20 spin-polarized electrons in a two-dimensional parabolic dot

N = 20 spin-polarized electrons have H = Σ½(pᵢ² + rᵢ²) + ΣV(rᵢⱼ) on ℝ², in oscillator units, with V = 4/r for each of 190 pair distances r. The ratio of the oscillator length to the effective Bohr radius is thus 4. E is the ground-state energy.

Bounds are rounded outwards (lower ones down, upper ones up), and the constants in the Onsager bound in the safe direction. Gaps come from the printed numbers.

Filling shells gives 1 × 1 + 2 × 2 + 3 × 3 + 4 × 4 + 5 × 5 + 5 × 6 = 85 for V = 0, of which 84 is internal. Keeping fractions x of the internal kinetic energy and y of the trap leaves 84√(xy).

Tangent: convexity in r² gives 1/r ≥ 3/(2 × 4.6) − r²/(2 × 4.6³). Over 190 pairs that uses 20 × 4/4.6³ = 0.82190 of the trap, so E ≥ 1 + 84√0.17810 + 1140/4.6, at least 284.27.

Pairs: give them 0.2 of the kinetic energy and 0.86 of the trap, as 0.4p²/20 + 0.86r²/40 + 4/r each. Its levels are certified to be at least 1.3610 in odd states. So E ≥ 1 + 84√(0.8 × 0.14) + 190 × 1.3610 ≥ 287.70. Giving them everything, as Hall and Post do, yields 283.01.

Onsager: centre a countercharge 20 on the centre of mass, ρ = 0, with surface density ∝ √(6.05² − ρ²). In the plane its potential is at least 15π(1 − ρ²/73.205)/6.05, and its self-energy is 120π/6.05. Spreading each electron on a sphere of radius 6.05/√60 costs at most √60/6.05. As field energy is positive, ΣV + 0.851207 × ½Σρᵢ² ≥ 4 × (93.4688 − 25.6066) up to rounding, so E ≥ 1 + 84√0.148793 + 271.4488, at least 304.85.

From above, average the C(6, 5) determinants of least quanta at internal frequency Ω. By relative quanta q, with 1/r in units of √(πΩ/2):
q | pairs | ⟨1/r⟩ | product
1 | 7775/128 | 1/2 | 30.371
3 | 1945/32 | 3/8 | 22.793
5 | 2685/64 | 5/16 | 13.110
7 | 665/32 | 35/128 | 5.682
9 | 735/128 | 63/256 | 1.413
The sum is 73.369, so the energy is 1 + 42(Ω + 1/Ω) + 367.818√Ω, and Ω = 0.34 gives E ≤ 353.29.

Relative to the shift 353.29 − 85, the gaps are 26% for the tangent, 24% for pairs and 18% for Onsager, so 304.85 ≤ E ≤ 353.29.

For other N:
N | free | tangent point | tangent bound | radius | Onsager | Ω | upper
10 | 30 | 3.7 | 87.27 | 4.95 | 84.67 | 0.4 | 104.61
19 | 79 | 4.5 | 260.77 | 5.95 | 277.85 | 0.35 | 323.42
21 | 91 | 4.65 | 308.47 | 6.15 | 332.83 | 0.34 | 384.10
40 | 240 | 5.7 | 910.20 | 7.5 | 1051.63 | 0.3 | 1165.55